A moment bootstrap for the Kondo lattice model on the comb at n = 5/8

Spin-½ electrons move on an infinite one-dimensional lattice with sites A and B in each cell. Each site i also has a localized spin ½, labelled i′. Each cell's bonds, with the far end's cell offset in brackets, are of two types:
  α (backbone): A–A(1)
  β (teeth): A–B
Coordination numbers are 3 for A, and 1 for B.

  H = −Σ_bonds t T_ij + Σ_sites J_K S_i·S_i′,

with T_ij = Σ_σ (c†_iσ c_jσ + h.c.), n_i = n_i↑ + n_i↓ and S_i the spin at i. Here t = 1 and J_K = 1.5. There are n = 5/8 electrons per site, or 5/4 per cell, and e is the ground-state energy per site. Which families of operators raise the lower bound on e most?

Bounds on e are rounded outwards (lower ones down, upper ones up). Gaps and percentages come from the rounded bounds.

For any operators O_a, the matrix ⟨O_a† O_b⟩ is positive semidefinite. The expectation values (moments) of a ground state averaged over the symmetries of H obey this. So the least energy of all symmetric moments that do, and that have the given density, is a lower bound, which a sum of squares certifies. Sites are named by position, so B1 is site B of cell 1. The equations of motion
  [c↑(A1), H] = −[c↑(A0) + c↑(B1) + c↑(A2)] + 0.75(S(A1′)·σ c(A1))↑,
  [c↑(B0), H] = −c↑(A0) + 0.75(S(B0′)·σ c(B0))↑
suggest which O to try, with σ the Pauli matrices.

Positive density matrices on single bonds, kept throughout, give e ≥ −1.69213. At that optimum the amplitudes g = ⟨c†_i↑ c_j↑⟩ around the unprimed orbital of site A have Σg² = 2 × 0.3994² + 0.2732² ≈ 0.394, above Pauli's limit ⟨n↑⟩(1 − ⟨n↑⟩) = 0.424 × 0.576 ≈ 0.244. Operators are taken from windows: those of radius 0 to 4, counted in bonds, around the site B0 hold 1, 2, 4, 8 and 12 sites. Taking as O every c_i and c†_i in the largest window gives −1.55848. That optimum has Σg² = 2 × 0.2664² + 0.2322² ≈ 0.196. The orbital is empty, spin up, spin down or doubly occupied with probabilities 0.280, 0.330, 0.330 and 0.060, for which Cauchy–Schwarz allows 0.330(√0.280 + √0.060)² ≈ 0.198. Adding b_iσ = (2n_i,−σ − 1)c_iσ and S_i′ c_i gives −1.32147. With windows of radius 0, 1, 2, 3 and 4 this bound is −1.69213, −1.69213, −1.37389, −1.32536 and −1.32147.

Upper bounds come from trial states. Uncorrelated sites, filled at random so as to minimize just the on-site terms, have energy −45/64. A Fermi sea among frozen local spins in a quadrupled cell (a net spin of 0.06 per site, densities that differ by up to 0.41 on equivalent sites) gives e ≤ −1.08044. Matrix-product states of bond dimension 16, 40 and 100 give e ≤ −1.25460, −1.26260 and −1.26440. A gap is the distance from a lower bound to −1.26440, relative to the energy −45/64 + 1.26440 ≈ 0.56128 gained over the uncorrelated sites.

Each round now tries every remaining family and keeps the best. One-site operators fill the window of radius 3, and the others that of radius 2, which has 3 bonds. Here a pair i, j is a bond; a triple i, j, k is any three connected sites; l is two bonds from i; ñ_i = n_i − 1. Adjoints and all spin components are included, and an index may be primed. A ground state also has ⟨[H, O]⟩ = 0, which is tried for number-conserving O of low degree whose equation needs no new moments. Trials above a size limit were skipped. Each entry is the rise of the rounded lower bound, in percent of the distance 0.05707 from −1.32147 to the upper bound, and 0 stands for anything under 0.05.
family | new moments at first | round 1 | round 2 | round 3 | round 4 | round 5 | round 6
{n_i, n_i², S_i S_i′, S_i, c†_i c_j} | 148 | 0 | 0 | 0 | 0 | 0.2 | 0.7
{c_i c_i, c_i c_j} | 19 | 0 | 0 | 0 | 0 | 0.1 | 0.2
ñ_i c_j | 74 | 4.8 | 2.7 | 2.0 | 2.1 | 3.2 | 3.0
S_i c_j | 211 | 29.9 | kept | kept | kept | kept | kept
c†_i c_j c_j | 73 | 4.9 | 1.0 | 1.0 | 0.9 | 1.4 | 1.8
S_i S_j | 33 | 0 | 0 | 0 | 0 | 0 | 0
S_i b_j | 211 | 7.4 | 3.7 | 3.1 | kept | kept | kept
c†_i c_j c_k | 356 | 0 | 2.1 | 2.6 | 2.6 | kept | kept
ñ_i ñ_j c_k | 226 | 0 | 0 | 0 | 0 | not tried | not tried
c_i c_j c_k | 28 | 0 | 0 | 0 | 0 | 0.5 | 0.3
c†_i c_l | 12 | 0 | 0 | 0 | 0 | 0 | 0
S_i c_l | 270 | 5.6 | 4.7 | kept | kept | kept | kept
⟨[H, O]⟩ = 0 | 0 | 3.2 | 1.0 | 2.1 | 2.4 | 3.4 | kept
Once S_i c_j is in, the gain from c†_i c_j c_k grows from 0% to 2.1%. Most of what c†_i c_j c_j offered in round 1 is also supplied by S_i c_j.

In the ladder each row adds to those above it. The last columns are some uncertified means at one optimum. Sums and limits use their unrounded values.
added | moments | largest matrix | seconds for this solve alone | lower bound | gap | S_i·S_i′ on A | S_i·S_i′ on B | T_ij on α | T_ij on β | Σg² | its Cauchy–Schwarz limit
bonds only | 88 | 10 | <0.1 | −1.69213 | 76% | −0.217 | −0.246 | 1.598 | 1.093 | 0.394 | 0.240
c_i | 102 | 12 | <0.1 | −1.55848 | 52% | −0.439 | −0.309 | 1.066 | 0.929 | 0.196 | 0.198
{b_i, S_i′ c_i} | 201 | 36 | 0.1 | −1.32147 | 10% | −0.283 | −0.365 | 0.742 | 0.928 | 0.123 | 0.209
S_i c_j | 412 | 48 | 0.3 | −1.30443 | 7.1% | −0.264 | −0.369 | 0.748 | 0.911 | 0.122 | 0.213
S_i c_l | 688 | 60 | 0.6 | −1.30172 | 6.6% | −0.265 | −0.372 | 0.750 | 0.897 | 0.121 | 0.212
S_i b_j | 968 | 72 | 1 | −1.29993 | 6.3% | −0.264 | −0.366 | 0.757 | 0.898 | 0.122 | 0.214
c†_i c_j c_k | 1378 | 90 | 4 | −1.29846 | 6.1% | −0.262 | −0.366 | 0.760 | 0.895 | 0.122 | 0.214
⟨[H, O]⟩ = 0 | 1378 | 90 | 3 | −1.29654 | 5.7% | −0.248 | −0.371 | 0.757 | 0.907 | 0.123 | 0.216
ñ_i c_j | 1435 | 96 | 4 | −1.29480 | 5.4% | −0.248 | −0.373 | 0.754 | 0.904 | 0.122 | 0.216

From the bound −1.29480 after round 6, leaving out {b_i, S_i′ c_i} costs 0.08282; c_i costs 0.04970; S_i c_j costs 0.01520; c†_i c_j c_k costs 0.00254; S_i c_l costs 0.00199; ⟨[H, O]⟩ = 0 costs 0.00184; ñ_i c_j costs 0.00174; S_i b_j costs 0.00127.

The gap 0.03040 of the best bound splits among the terms of H by the difference of their uncertified means:
term | coefficient per site | mean in the bound | in the best trial state | part of the gap
S_i·S_i′ on A | 0.75 | −0.248 | −0.245 | 0.002
S_i·S_i′ on B | 0.75 | −0.373 | −0.379 | −0.005
T_ij on α bonds | −0.5 | 0.754 | 0.723 | 0.016
T_ij on β bonds | −0.5 | 0.904 | 0.870 | 0.017

Result: −1.29480 ≤ e ≤ −1.26440, a gap of 5.4%. The best mean-field energy found, −1.08044, is too high by 0.18396 to 0.21436.